Which orbitals need the T2′ condition

Example 1: germylene with its H2–Ge–H3 angle at 105°, in 6-31G*

Germylene (GeH₂, SMILES [GeH2]), with its H2–Ge–H3 angle set to 105°. Its nuclei are fixed at these points, in Å:
Ge 0 0 0.058
H2 0 −1.275 −0.921
H3 0 1.275 −0.921
We keep 6 electrons in 22 localized RHF/6-31G* orbitals, and freeze 28 core electrons. Filled in Hartree–Fock: 1 = sp(Ge), 2 = σ(Ge–H2), 3 = σ(Ge–H3). Empty: 4 = px(Ge), 5 = σ*(Ge–H2), 6 = σ*(Ge–H3). Outer (empty, and beyond the valence shells): 7–20 = s, px, py, pz, dxy, dyz, dz², dxz, dx²−y², dxy′, dyz′, dz²′, dxz′, dx²−y²′ on Ge; 21 = s on H2; 22 = s on H3.

H is the Hamiltonian in these orbitals, defined by its integrals rounded to doubles, and E₀ is its lowest singlet energy, in this finite basis and not the continuum. Energies are in millihartree, measured from the Hartree–Fock energy, rounded to −2076.17899 hartree. Hartree–Fock means the solution that our iterations reach, which need not be the lowest. Bounds are proved, rounding errors included, and other numbers are only computed. The bounds are rounded outwards, and the windows between them come from the printed numbers, as do percentages. A solve can stop short of its optimum, usually by under 0.1 millihartree, so two solves of the same program can differ slightly.

A lower bound L comes from a semidefinite program that writes H − L as a sum of squares, plus terms that vanish at this electron number and spin. The P, Q and G conditions supply the squares O†O in which O is a sum of terms a_p a_q (P), of terms a†_p a†_q (Q), or of terms a†_p a_q and a constant (G). The T2′ condition supplies (C + u)†(C + u) + (C + v)(C + v)†, whose three-body parts cancel. Here C is a sum of cubic terms a†_p a_q a_r, and u and v are sums of single annihilators. We use the doublet part of T2′, in which C has spin ½ and is a sum of terms E_pq a_r, where E_pq = a†_p↑ a_q↑ + a†_p↓ a_q↓. The dual program minimizes the energy over one- and two-electron density matrices that give the vanishing terms a zero mean and no allowed square a negative one. No real state need have these relaxed density matrices. A square's mean is a quadratic form in its coefficients, so each condition says that this form's matrix has no negative eigenvalue. To write it, we normal-order the terms with respect to Hartree–Fock, and count distinct products of spin-orbital operators as orthonormal.

An upper bound comes from a trial state, for which we try two or more choices of orbitals and starting point, suggested by a rough solve with T2′, and keep the most promising. Apart from the bound, we compute the state's second-order perturbation correction, from a random sample of its terms if there are too many to sum.

A selected-CI trial state of about 67,000 determinants in natural orbitals gives E₀ ≤ −93.7, and second-order perturbation theory would lower its energy by less than 0.01. P, Q and G give E₀ ≥ −109.8, so the window between the bounds is 16.1 wide.

The whole T2′ matrix has rows for 22³ = 10648 index triples pqr. It gives E₀ ≥ −94.3, a window of 0.6. To see which orbitals it needs, we now allow only the triples with at least two indices in a set A, and let u and v range over all orbitals. Each round tries adding each group of orbitals to A, and also loosening the rule so that a triple needs one index fewer in A, and keeps the change that gains most per new triple. Where two tries are the same up to symmetry, we may solve just one. We stop once we have 94% of the whole matrix's gain or 70% of its triples, or when only one group is left. A group's change in occupation is the sum of |occupation − Hartree–Fock occupation| over its orbitals.
group | orbitals | change in occupation in the trial state | in the relaxed density matrices of P, Q and G
sp(Ge) | 1 | 0.091 | 0.126
σ(Ge–H2) | 2, 5 | 0.082 | 0.104
σ(Ge–H3) | 3, 6 | 0.082 | 0.104
px(Ge) | 4 | 0.053 | 0.088
outer s(Ge) | 7 | 0.004 | 0.005
outer p(Ge) | 8–10 | 0.012 | 0.015
outer d(Ge) | 11–20 | 0.031 | 0.041
outer(H2) | 21 | 0.003 | 0.003
outer(H3) | 22 | 0.003 | 0.003

Before trying a change, we find the lowest and the fifth-lowest eigenvalue of the enlarged T2′ matrix at the present relaxed density matrices, in thousandths. A negative eigenvalue is a violation, and any above −0.05 is shown as 0. We also find the excess pair energy: how much lower the relaxed density matrices put the mean of H's double excitations ij → ab, from occupied to empty orbitals, than the trial state does. It counts the excitations whose four indices would contain an allowed triple for the first time. We leave it out where it is negligible for every change, and altogether if the relaxed one-electron density matrix, with either none or all of the triples, is far from the trial state's.

Round 1, with A empty.
change | new triples | lowest eigenvalue | fifth | excess pair energy
sp(Ge) | 64 | 0 | 0 | 4.7
σ(Ge–H2) | 248 | −2.9 | −0.7 | 4.3
σ(Ge–H3) | 248 | −2.9 | −0.7 | 4.3
px(Ge) | 64 | 0 | 0 | 1.4
outer s(Ge) | 64 | 0 | 0 | 0.0
outer p(Ge) | 540 | 0 | 0 | 0.2
outer d(Ge) | 4600 | −0.8 | −0.4 | 3.7
outer(H2) | 64 | 0 | 0 | 0.1
outer(H3) | 64 | 0 | 0 | 0.1
Gains (here and below, from the unrounded bounds), largest first: outer d(Ge) 0.24, σ(Ge–H2) 0.18, σ(Ge–H3) 0.18, sp(Ge) 0.00, px(Ge) 0.00, outer s(Ge) 0.00, outer p(Ge) 0.00, outer(H2) 0.00, outer(H3) 0.00.
We add σ(Ge–H2), which allows 2³ + 3·2²·20 = 248 triples and gives E₀ ≥ −109.6, a window of 15.9.

Round 2, with A = {2, 5}.
change | new triples | lowest eigenvalue | fifth | excess pair energy
sp(Ge) | 292 | −4.7 | −2.3 | 5.7
σ(Ge–H3) | 680 | −9.0 | −5.4 | 6.3
px(Ge) | 292 | −2.3 | −1.2 | 1.9
outer s(Ge) | 292 | −0.7 | 0 | 0.1
outer p(Ge) | 1152 | −1.5 | −0.5 | 0.4
outer d(Ge) | 5800 | −4.4 | −2.5 | 5.1
outer(H2) | 292 | −0.6 | 0 | 0.0
outer(H3) | 292 | −0.3 | 0 | 0.1
looser rule | 2400 | −10.8 | −6.9 | 3.8
Gains, largest first: looser rule 5.0, σ(Ge–H3) 2.9, outer d(Ge) 2.6, sp(Ge) 1.3, px(Ge) 0.35, outer p(Ge) 0.29, outer s(Ge) 0.08, outer(H2) 0.06, outer(H3) 0.03.
We add sp(Ge), which allows 3³ + 3·3²·19 = 540 triples and gives E₀ ≥ −108.3, a window of 14.6.

Round 3, with A = {1, 2, 5}.
change | new triples | lowest eigenvalue | fifth | excess pair energy
σ(Ge–H3) | 860 | −8.0 | −5.7 | 4.8
px(Ge) | 388 | −3.7 | −1.6 | 0.5
outer s(Ge) | 388 | −0.6 | −0.2 | 0.1
outer p(Ge) | 1404 | −1.9 | −0.9 | 0.2
outer d(Ge) | 6220 | −6.2 | −2.9 | 2.8
outer(H2) | 388 | −0.7 | −0.2 | 0.0
outer(H3) | 388 | −0.5 | −0.2 | 0.1
looser rule | 3249 | −15.5 | −6.1 | 2.1
Gains, largest first: looser rule 8.5, σ(Ge–H3) 6.9, outer d(Ge) 5.0, px(Ge) 1.2, outer p(Ge) 0.89, outer(H2) 0.25, outer s(Ge) 0.19, outer(H3) 0.19.
We add σ(Ge–H3), which allows 5³ + 3·5²·17 = 1400 triples and gives E₀ ≥ −101.4, a window of 7.7.

Round 4, with A = {1–3, 5, 6}.
change | new triples | lowest eigenvalue | fifth
px(Ge) | 544 | −6.3 | −1.7
outer s(Ge) | 544 | −0.5 | −0.2
outer p(Ge) | 1800 | −1.9 | −0.7
outer d(Ge) | 6700 | −5.2 | −1.9
outer(H2) | 544 | −0.7 | −0.2
outer(H3) | 544 | −0.7 | −0.2
looser rule | 4335 | −10.2 | −2.3
Gains, largest first: looser rule 6.6, outer d(Ge) 4.7, px(Ge) 3.5, outer p(Ge) 1.9, outer(H2) 0.44, outer(H3) 0.44, outer s(Ge) 0.43.
We add px(Ge), which allows 6³ + 3·6²·16 = 1944 triples and gives E₀ ≥ −97.9, a window of 4.2.

Round 5, with A = {1–6}.
change | new triples | lowest eigenvalue | fifth
outer s(Ge) | 604 | −1.1 | −0.2
outer p(Ge) | 1944 | −1.9 | −0.4
outer d(Ge) | 6760 | −2.1 | −0.6
outer(H2) | 604 | −1.2 | −0.1
outer(H3) | 604 | −1.2 | −0.1
looser rule | 4608 | −3.8 | −0.9
Gains, largest first: looser rule 3.4, outer d(Ge) 2.3, outer p(Ge) 1.8, outer s(Ge) 0.82, outer(H2) 0.70, outer(H3) 0.70.
We add outer s(Ge), which allows 7³ + 3·7²·15 = 2548 triples and gives E₀ ≥ −97.1, a window of 3.4.

Round 6, with A = {1–7}.
change | new triples | lowest eigenvalue | fifth
outer p(Ge) | 2052 | −1.1 | −0.3
outer d(Ge) | 6700 | −1.9 | −0.5
outer(H2) | 652 | −0.9 | −0.1
outer(H3) | 652 | −0.9 | −0.1
looser rule | 4725 | −2.6 | −0.7
Gains, largest first: looser rule 2.7, outer d(Ge) 2.0, outer p(Ge) 1.3, outer(H2) 0.53, outer(H3) 0.53.
We add outer(H2), which allows 8³ + 3·8²·14 = 3200 triples and gives E₀ ≥ −96.6, a window of 2.9.

Round 7, with A = {1–7, 21}.
change | new triples | lowest eigenvalue | fifth
outer p(Ge) | 2124 | −0.9 | −0.2
outer d(Ge) | 6520 | −1.8 | −0.5
outer(H3) | 688 | −0.8 | −0.1
looser rule | 4704 | −2.3 | −0.5
Gains, largest first: looser rule 2.2, outer d(Ge) 1.9, outer p(Ge) 0.99, outer(H3) 0.51.
We add outer(H3), which allows 9³ + 3·9²·13 = 3888 triples and gives E₀ ≥ −96.1, a window of 2.4.

Round 8, with A = {1–7, 21, 22}.
change | new triples | lowest eigenvalue | fifth
outer p(Ge) | 2160 | −0.7 | −0.2
outer d(Ge) | 6220 | −1.6 | −0.4
looser rule | 4563 | −1.7 | −0.4
Gains, largest first: looser rule 1.7, outer d(Ge) 1.7, outer p(Ge) 0.70.
We loosen the rule to at least one index in A, which allows 22³ − 13³ = 8451 triples and gives E₀ ≥ −94.4, a window of 0.7.

So 79% of the triples gain 15.4 of the possible 15.5, or 99%.

Example 2: germylene, in 6-31G

The definitions and methods carry over from above, with every symbol now referring to this example.

Germylene (GeH₂, SMILES [GeH2]). Its nuclei are fixed at these points, in Å:
Ge 0 0 0.069
H2 0 −1.101 −1.103
H3 0 1.101 −1.103
We keep 6 electrons in 17 localized RHF/6-31G orbitals, and freeze 28 core electrons. Filled in Hartree–Fock: 1 = sp(Ge), 2 = σ(Ge–H2), 3 = σ(Ge–H3). Empty: 4 = px(Ge), 5 = σ*(Ge–H2), 6 = σ*(Ge–H3). Outer (empty, and beyond the valence shells): 7–15 = s, px, py, pz, dxy, dyz, dz², dxz, dx²−y² on Ge; 16 = s on H2; 17 = s on H3.

Energies are in millihartree, measured from the Hartree–Fock energy, rounded to −2076.12345 hartree.

A selected-CI trial state of about 20,000 determinants in natural orbitals gives E₀ ≤ −65.40, and second-order perturbation theory would lower its energy by less than 0.01. P, Q and G give E₀ ≥ −74.50, so the window between the bounds is 9.10 wide.

The whole T2′ matrix has rows for 17³ = 4913 index triples pqr. It gives E₀ ≥ −65.60, a window of 0.20. To see which orbitals it needs, we now allow only the triples with at least two indices in a set A, and let u and v range over all orbitals.
group | orbitals | change in occupation in the trial state | in the relaxed density matrices of P, Q and G
sp(Ge) | 1 | 0.063 | 0.085
σ(Ge–H2) | 2, 5 | 0.075 | 0.090
σ(Ge–H3) | 3, 6 | 0.075 | 0.090
px(Ge) | 4 | 0.038 | 0.056
outer s(Ge) | 7 | 0.004 | 0.006
outer p(Ge) | 8–10 | 0.011 | 0.017
outer d(Ge) | 11–15 | 0.001 | 0.001
outer(H2) | 16 | 0.003 | 0.003
outer(H3) | 17 | 0.003 | 0.003

We start with σ(Ge–H3), where the trial state changes the occupations most. That allows 2³ + 3·2²·15 = 188 triples and gives E₀ ≥ −73.96, a window of 8.56.

Round 1, with A = {3, 6}.
change | new triples | lowest eigenvalue | fifth | excess pair energy
sp(Ge) | 217 | −7.0 | −3.4 | 2.9
σ(Ge–H2) | 500 | −9.2 | −5.9 | 3.8
px(Ge) | 217 | −4.9 | −2.4 | 1.3
outer s(Ge) | 217 | −0.7 | −0.3 | 0.1
outer p(Ge) | 837 | −2.2 | −1.4 | 1.1
outer d(Ge) | 1625 | −0.2 | −0.1 | 0.2
outer(H2) | 217 | −0.6 | −0.2 | 0.3
outer(H3) | 217 | −1.1 | −0.3 | 0.1
looser rule | 1350 | −8.7 | −5.9 | 1.9
Gains (here and below, from the unrounded bounds), largest first: looser rule 3.5, σ(Ge–H2) 2.8, sp(Ge) 1.6, outer p(Ge) 0.80, px(Ge) 0.60, outer(H3) 0.30, outer s(Ge) 0.16, outer d(Ge) 0.14, outer(H2) 0.09.
We add sp(Ge), which allows 3³ + 3·3²·14 = 405 triples and gives E₀ ≥ −72.32, a window of 6.92.

Round 2, with A = {1, 3, 6}.
change | new triples | lowest eigenvalue | fifth | excess pair energy
σ(Ge–H2) | 620 | −6.9 | −4.8 | 2.2
px(Ge) | 283 | −4.1 | −2.0 | 0.2
outer s(Ge) | 283 | −1.2 | −0.3 | 0.0
outer p(Ge) | 999 | −2.8 | −1.5 | 0.9
outer d(Ge) | 1835 | −0.3 | −0.1 | 0.1
outer(H2) | 283 | −0.5 | −0.3 | 0.2
outer(H3) | 283 | −1.1 | −0.4 | 0.1
looser rule | 1764 | −10.3 | −4.3 | 0.9
Gains, largest first: looser rule 4.9, σ(Ge–H2) 4.1, outer p(Ge) 1.4, px(Ge) 0.82, outer(H3) 0.54, outer s(Ge) 0.39, outer d(Ge) 0.32, outer(H2) 0.19.
We add σ(Ge–H2), which allows 5³ + 3·5²·12 = 1025 triples and gives E₀ ≥ −68.26, a window of 2.86.

Round 3, with A = {1–3, 5, 6}.
change | new triples | lowest eigenvalue | fifth
px(Ge) | 379 | −2.9 | −0.9
outer s(Ge) | 379 | −1.0 | −0.4
outer p(Ge) | 1215 | −1.6 | −0.6
outer d(Ge) | 2075 | −0.2 | −0.1
outer(H2) | 379 | −0.9 | −0.2
outer(H3) | 379 | −0.9 | −0.2
looser rule | 2160 | −4.9 | −1.3
Gains, largest first: looser rule 2.6, outer p(Ge) 1.4, px(Ge) 1.1, outer s(Ge) 0.60, outer(H2) 0.50, outer(H3) 0.50, outer d(Ge) 0.46.
We add px(Ge), which allows 6³ + 3·6²·11 = 1404 triples and gives E₀ ≥ −67.12, a window of 1.72.

Round 4, with A = {1–6}.
change | new triples | lowest eigenvalue | fifth
outer s(Ge) | 409 | −1.5 | −0.4
outer p(Ge) | 1269 | −1.8 | −0.5
outer d(Ge) | 2105 | −0.2 | −0.1
outer(H2) | 409 | −0.9 | −0.2
outer(H3) | 409 | −0.9 | −0.2
looser rule | 2178 | −2.3 | −0.7
Gains, largest first: looser rule 1.5, outer p(Ge) 1.1, outer s(Ge) 0.71, outer(H2) 0.49, outer(H3) 0.49, outer d(Ge) 0.30.
We add outer s(Ge), which allows 7³ + 3·7²·10 = 1813 triples and gives E₀ ≥ −66.40, a window of 1.00.

Round 5, with A = {1–7}.
change | new triples | lowest eigenvalue | fifth
outer p(Ge) | 1287 | −0.6 | −0.2
outer d(Ge) | 2075 | −0.1 | −0.1
outer(H2) | 427 | −0.5 | −0.1
outer(H3) | 427 | −0.5 | −0.1
looser rule | 2100 | −0.9 | −0.3
Gains, largest first: looser rule 0.79, outer p(Ge) 0.56, outer(H2) 0.29, outer(H3) 0.29, outer d(Ge) 0.21.
We add outer(H2), which allows 8³ + 3·8²·9 = 2240 triples and gives E₀ ≥ −66.11, a window of 0.71.

So 46% of the triples gain 8.39 of the possible 8.90, or 94%.

Example 3: germylene with its Ge–H2 and Ge–H3 bonds stretched to 1.85 Å, in 6-31G

The definitions and methods carry over from above, with every symbol now referring to this example.

Germylene (GeH₂, SMILES [GeH2]), with its Ge–H2 and Ge–H3 bonds stretched from 1.61 to 1.85 Å. Its nuclei are fixed at these points, in Å:
Ge 0 0 0.079
H2 0 −1.267 −1.269
H3 0 1.267 −1.269
We keep 6 electrons in 17 localized RHF/6-31G orbitals, and freeze 28 core electrons. Filled in Hartree–Fock: 1 = s(Ge), 2 = σ(Ge–H2), 3 = σ(Ge–H3). Empty: 4 = px(Ge), 5 = σ*(Ge–H2), 6 = σ*(Ge–H3). Outer (empty, and beyond the valence shells): 7–15 = s, px, py, pz, dxy, dyz, dz², dxz, dx²−y² on Ge; 16 = s on H2; 17 = s on H3.

Energies are in millihartree, measured from the Hartree–Fock energy, rounded to −2076.10049 hartree.

A selected-CI trial state of about 20,000 determinants in natural orbitals gives E₀ ≤ −75.07, and second-order perturbation theory would lower its energy by less than 0.01. P, Q and G give E₀ ≥ −84.67, so the window between the bounds is 9.60 wide.

The whole T2′ matrix has rows for 17³ = 4913 index triples pqr. It gives E₀ ≥ −75.30, a window of 0.23. To see which orbitals it needs, we now allow only the triples with at least two indices in a set A, and let u and v range over all orbitals. Each round tries adding each group of orbitals to A, and keeps the change that gains most.
group | orbitals | change in occupation in the trial state | in the relaxed density matrices of P, Q and G
s(Ge) | 1 | 0.063 | 0.085
σ(Ge–H2) | 2, 5 | 0.121 | 0.141
σ(Ge–H3) | 3, 6 | 0.121 | 0.141
px(Ge) | 4 | 0.035 | 0.055
outer s(Ge) | 7 | 0.004 | 0.007
outer p(Ge) | 8–10 | 0.011 | 0.018
outer d(Ge) | 11–15 | 0.001 | 0.001
outer(H2) | 16 | 0.002 | 0.003
outer(H3) | 17 | 0.002 | 0.003

Round 1, with A empty.
change | new triples | lowest eigenvalue | fifth | excess pair energy
s(Ge) | 49 | −0.7 | 0 | 3.7
σ(Ge–H2) | 188 | −7.9 | −2.6 | 3.4
σ(Ge–H3) | 188 | −7.9 | −2.6 | 3.4
px(Ge) | 49 | −2.4 | 0 | 1.5
outer s(Ge) | 49 | 0 | 0 | 0.0
outer p(Ge) | 405 | 0 | 0 | 0.3
outer d(Ge) | 1025 | 0 | 0 | 0.3
outer(H2) | 49 | 0 | 0 | 0.2
outer(H3) | 49 | 0 | 0 | 0.2
Gains (here and below, from the unrounded bounds), largest first: σ(Ge–H2) 0.64, σ(Ge–H3) 0.64, px(Ge) 0.04, s(Ge) 0.00, outer s(Ge) 0.00, outer p(Ge) 0.00, outer d(Ge) 0.00, outer(H2) 0.00, outer(H3) 0.00.
We add σ(Ge–H2), which allows 2³ + 3·2²·15 = 188 triples and gives E₀ ≥ −84.04, a window of 8.97.

Round 2, with A = {2, 5}.
change | new triples | lowest eigenvalue | fifth | excess pair energy
s(Ge) | 217 | −8.1 | −3.8 | 3.3
σ(Ge–H3) | 500 | −11.5 | −7.3 | 3.5
px(Ge) | 217 | −4.5 | −1.6 | 1.3
outer s(Ge) | 217 | −0.8 | −0.4 | 0.2
outer p(Ge) | 837 | −2.4 | −1.7 | 1.2
outer d(Ge) | 1625 | −0.2 | −0.1 | 0.1
outer(H2) | 217 | −1.0 | −0.3 | 0.1
outer(H3) | 217 | −0.5 | −0.2 | 0.2
Gains, largest first: σ(Ge–H3) 3.0, s(Ge) 1.7, outer p(Ge) 0.85, px(Ge) 0.56, outer(H2) 0.27, outer s(Ge) 0.19, outer d(Ge) 0.14, outer(H3) 0.07.
We add σ(Ge–H3), which allows 4³ + 3·4²·13 = 688 triples and gives E₀ ≥ −81.02, a window of 5.95.

Round 3, with A = {2, 3, 5, 6}.
change | new triples | lowest eigenvalue | fifth | excess pair energy
s(Ge) | 337 | −4.6 | −3.2 | 2.0
px(Ge) | 337 | −5.8 | −1.8 | 0.9
outer s(Ge) | 337 | −0.8 | −0.5 | 0.3
outer p(Ge) | 1125 | −2.1 | −1.1 | 0.8
outer d(Ge) | 1985 | −0.2 | −0.1 | 0.2
outer(H2) | 337 | −0.9 | −0.4 | 0.1
outer(H3) | 337 | −0.9 | −0.4 | 0.1
Gains, largest first: s(Ge) 3.1, outer p(Ge) 1.7, px(Ge) 1.5, outer s(Ge) 0.65, outer(H2) 0.46, outer(H3) 0.46, outer d(Ge) 0.42.
We add s(Ge), which allows 5³ + 3·5²·12 = 1025 triples and gives E₀ ≥ −77.93, a window of 2.86.

Round 4, with A = {1–3, 5, 6}.
change | new triples | lowest eigenvalue | fifth
px(Ge) | 379 | −3.5 | −1.2
outer s(Ge) | 379 | −1.2 | −0.5
outer p(Ge) | 1215 | −1.8 | −0.9
outer d(Ge) | 2075 | −0.3 | −0.1
outer(H2) | 379 | −0.7 | −0.2
outer(H3) | 379 | −0.7 | −0.2
Gains, largest first: outer p(Ge) 1.4, px(Ge) 1.3, outer s(Ge) 0.64, outer d(Ge) 0.41, outer(H2) 0.40, outer(H3) 0.40.
We add outer p(Ge), which allows 8³ + 3·8²·9 = 2240 triples and gives E₀ ≥ −76.49, a window of 1.42.

Round 5, with A = {1–3, 5, 6, 8–10}.
change | new triples | lowest eigenvalue | fifth
px(Ge) | 433 | −2.6 | −0.4
outer s(Ge) | 433 | −0.3 | −0.1
outer d(Ge) | 1985 | −0.1 | −0.1
outer(H2) | 433 | −0.4 | −0.1
outer(H3) | 433 | −0.4 | −0.1
Gains, largest first: px(Ge) 0.83, outer s(Ge) 0.24, outer(H2) 0.22, outer(H3) 0.22, outer d(Ge) 0.20.
We add px(Ge), which allows 9³ + 3·9²·8 = 2673 triples and gives E₀ ≥ −75.66, a window of 0.59.

So 54% of the triples gain 9.01 of the possible 9.37, or 96%.

Example 4: germylene with its Ge–H2 and Ge–H3 bonds stretched to 2.60 Å, in 6-31G

The definitions and methods carry over from above, with every symbol now referring to this example.

Germylene (GeH₂, SMILES [GeH2]), with its Ge–H2 and Ge–H3 bonds stretched from 1.61 to 2.60 Å. Its nuclei are fixed at these points, in Å:
Ge 0 0 0.111
H2 0 −1.781 −1.783
H3 0 1.781 −1.783
We keep 6 electrons in 17 localized RHF/6-31G orbitals, and freeze 28 core electrons. Filled in Hartree–Fock: 1 = s(Ge), 2 = σ(Ge–H2), 3 = σ(Ge–H3). Empty: 4 = px(Ge), 5 = σ*(Ge–H2), 6 = σ*(Ge–H3). Outer (empty, and beyond the valence shells): 7–15 = s, px, py, pz, dxy, dyz, dz², dxz, dx²−y² on Ge; 16 = s on H2; 17 = s on H3.

Energies are in millihartree, measured from the Hartree–Fock energy, rounded to −2075.94849 hartree.

A selected-CI trial state of about 20,000 determinants in natural orbitals gives E₀ ≤ −125.22, and second-order perturbation theory would lower its energy by less than 0.01. P, Q and G give E₀ ≥ −136.66, so the window between the bounds is 11.44 wide.

The whole T2′ matrix has rows for 17³ = 4913 index triples pqr. It gives E₀ ≥ −125.72, a window of 0.50. To see which orbitals it needs, we now allow only the triples with at least two indices in a set A, and let u and v range over all orbitals. Each round tries adding each group of orbitals to A, and keeps the change that gains most.
group | orbitals | change in occupation in the trial state | in the relaxed density matrices of P, Q and G
s(Ge) | 1 | 0.066 | 0.090
σ(Ge–H2) | 2, 5 | 0.474 | 0.518
σ(Ge–H3) | 3, 6 | 0.474 | 0.518
px(Ge) | 4 | 0.030 | 0.076
outer s(Ge) | 7 | 0.008 | 0.012
outer p(Ge) | 8–10 | 0.013 | 0.021
outer d(Ge) | 11–15 | 0.001 | 0.001
outer(H2) | 16 | 0.003 | 0.003
outer(H3) | 17 | 0.003 | 0.003

Round 1, with A empty.
change | new triples | lowest eigenvalue | fifth | excess pair energy
s(Ge) | 49 | −3.9 | 0 | 5.1
σ(Ge–H2) | 188 | −26.2 | −11.8 | 2.9
σ(Ge–H3) | 188 | −26.2 | −11.8 | 2.9
px(Ge) | 49 | −0.2 | 0 | 1.7
outer s(Ge) | 49 | 0 | 0 | −0.1
outer p(Ge) | 405 | 0 | 0 | 0.2
outer d(Ge) | 1025 | 0 | 0 | 0.3
outer(H2) | 49 | 0 | 0 | 0.2
outer(H3) | 49 | 0 | 0 | 0.2
Gains (here and below, from the unrounded bounds), largest first: σ(Ge–H2) 1.3, σ(Ge–H3) 1.3, s(Ge) 0.03, px(Ge) 0.00, outer s(Ge) 0.00, outer p(Ge) 0.00, outer d(Ge) 0.00, outer(H2) 0.00, outer(H3) 0.00.
We add σ(Ge–H2), which allows 2³ + 3·2²·15 = 188 triples and gives E₀ ≥ −135.39, a window of 10.17.

Round 2, with A = {2, 5}.
change | new triples | lowest eigenvalue | fifth | excess pair energy
s(Ge) | 217 | −13.4 | −6.4 | 4.1
σ(Ge–H3) | 500 | −22.6 | −15.9 | 1.9
px(Ge) | 217 | −7.1 | −2.9 | 1.4
outer s(Ge) | 217 | −1.4 | −0.7 | 0.3
outer p(Ge) | 837 | −2.8 | −1.7 | 1.2
outer d(Ge) | 1625 | −0.1 | −0.1 | 0.1
outer(H2) | 217 | −0.7 | −0.3 | 0.1
outer(H3) | 217 | −0.4 | −0.1 | 0.2
Gains, largest first: σ(Ge–H3) 2.8, s(Ge) 1.9, outer p(Ge) 0.65, px(Ge) 0.53, outer s(Ge) 0.20, outer(H2) 0.14, outer(H3) 0.06, outer d(Ge) 0.04.
We add σ(Ge–H3), which allows 4³ + 3·4²·13 = 688 triples and gives E₀ ≥ −132.57, a window of 7.35.

Round 3, with A = {2, 3, 5, 6}.
change | new triples | lowest eigenvalue | fifth | excess pair energy
s(Ge) | 337 | −9.9 | −4.6 | 2.8
px(Ge) | 337 | −6.1 | −2.5 | 0.8
outer s(Ge) | 337 | −1.9 | −1.0 | 0.6
outer p(Ge) | 1125 | −3.5 | −1.8 | 1.7
outer d(Ge) | 1985 | −0.2 | −0.1 | 0.2
outer(H2) | 337 | −0.6 | −0.2 | 0.1
outer(H3) | 337 | −0.6 | −0.2 | 0.1
Gains, largest first: s(Ge) 4.0, outer p(Ge) 2.0, px(Ge) 1.6, outer s(Ge) 0.97, outer d(Ge) 0.30, outer(H2) 0.22, outer(H3) 0.22.
We add s(Ge), which allows 5³ + 3·5²·12 = 1025 triples and gives E₀ ≥ −128.59, a window of 3.37.

Round 4, with A = {1–3, 5, 6}.
change | new triples | lowest eigenvalue | fifth
px(Ge) | 379 | −5.5 | −1.8
outer s(Ge) | 379 | −1.8 | −0.6
outer p(Ge) | 1215 | −2.3 | −1.5
outer d(Ge) | 2075 | −0.2 | −0.2
outer(H2) | 379 | −0.4 | −0.1
outer(H3) | 379 | −0.4 | −0.1
Gains, largest first: outer p(Ge) 1.5, px(Ge) 1.5, outer s(Ge) 0.89, outer d(Ge) 0.35, outer(H2) 0.20, outer(H3) 0.20.
We add outer p(Ge), which allows 8³ + 3·8²·9 = 2240 triples and gives E₀ ≥ −127.05, a window of 1.83.

Round 5, with A = {1–3, 5, 6, 8–10}.
change | new triples | lowest eigenvalue | fifth
px(Ge) | 433 | −3.9 | −0.5
outer s(Ge) | 433 | −0.5 | −0.2
outer d(Ge) | 1985 | −0.1 | −0.1
outer(H2) | 433 | −0.2 | −0.1
outer(H3) | 433 | −0.2 | −0.1
Gains, largest first: px(Ge) 1.0, outer s(Ge) 0.33, outer d(Ge) 0.18, outer(H2) 0.13, outer(H3) 0.13.
We add px(Ge), which allows 9³ + 3·9²·8 = 2673 triples and gives E₀ ≥ −126.03, a window of 0.81.

So 54% of the triples gain 10.63 of the possible 10.94, or 97%.